Stability against breakup of d π⁺ d̄ π⁻

Four point charges move in continuous three-dimensional space, with H = Σ pᵢ²/2mᵢ + Σᵢ<ⱼ qᵢqⱼ/rᵢⱼ and ħ = 1. Particles 1 to 4 are d, d̄, π⁺, π⁻, with charges +1, −1, +1, −1 and masses 17.75, 17.75, 1.321, 1.321 in muon masses, so that energies are in muonic hartree. Only Coulomb forces act, and nothing decays. E is the bottom of the spectrum, at zero total momentum. Labels such as 12 name groups of particles. Is there a bound state, and by how much?

All bounds are rounded outwards (lower ones down, upper ones up). Percentages come from the printed numbers and, except the first trial function's, are rounded down.

By the HVZ theorem the continuum starts at the lowest breakup into two fragments. A trial energy proves binding only against lower bounds on those. A fragment with no attraction counts as 0, and a pair with attraction −g/r and ν = 1/mᵢ + 1/mⱼ has −g²/(2ν). Triples are bounded below by a verified local energy (Barta) or by their pairs. Upper bounds come from Gaussians or from their own breakups. Rounded outwards:
12 (d d̄): g = 1, ν = 1/17.75 + 1/17.75, energy −4.4375
14 (d π⁻), 23: g = 1, ν = 1/17.75 + 1/1.321, energy [−0.614749, −0.614748]
34 (π⁺ π⁻): g = 1, ν = 1/1.321 + 1/1.321, energy −0.33025
123 (d d̄ π⁺), 124: [−4.443960, −4.437500], not shown to be below its pair 12
134 (d π⁺ π⁻), 234: [−0.615610, −0.614748], not shown to be below its pair 14

The breakups, up to symmetry, are:
fragments | their charges | energy
12 + 34 | 0, 0 | −4.76775
123 + 4 | +1, −1 | [−4.443960, −4.437500]
14 + 23 | 0, 0 | [−1.229498, −1.229496]
134 + 2 | +1, −1 | [−0.615610, −0.614748]
13 + 24 | +2, −2 | 0
The lowest is 12 + 34.

A first trial function is exp(−Σ aᵢⱼrᵢⱼ²), with a₁₂ = 22, a₁₄ = a₂₃ = 0.0029, a₃₄ = 0.12 and the rest zero. Its kinetic energy is (3/2)Σaν ≈ (3/2)(22 × 0.1127 + 2 × 0.0029 × 0.8133 + 0.12 × 1.514) ≈ 4.00. Each ⟨1/r⟩ is √(8/(πΩ)), where Ω is the pair's resistance in a network of conductances aᵢⱼ: Ω₁₂ = 0.04545, Ω₁₃ = Ω₂₄ = 174.5, Ω₁₄ = Ω₂₃ = 174.5, Ω₃₄ = 8.234. The potential energy is −7.485 + 2 × 0.1208 − 2 × 0.1208 − 0.5561 ≈ −8.04. The total, about −4.04, is 15% short of −4.767750.

Sums of such Gaussians, symmetrized and with every aᵢⱼ locally optimized as a random search adds terms, under a growing cap on their widths, give in ball arithmetic the upper bounds U. Margins are relative, and rounded down.
Gaussians | U | margin below −4.767750 | seconds
1 | −4.0436 | −15.2% | 0.06
3 | −4.6885 | −1.67% | 0.3
8 | −4.7572 | −0.222% | 0.8
20 | −4.766830 | −0.0193% | 1.6
60 | −4.767591 | −0.00334% | 3.3
200 | −4.767689 | −0.00128% | 14

The best U stays 6.1×10⁻⁵ above the fragments' upper bound, with ⟨r₁₃⟩ = 90 in the last trial state. So no binding is found, though these bounds don't exclude it. A separate splitting of H into triples gives E ≥ −4.778, so the binding energy is at most 0.0103.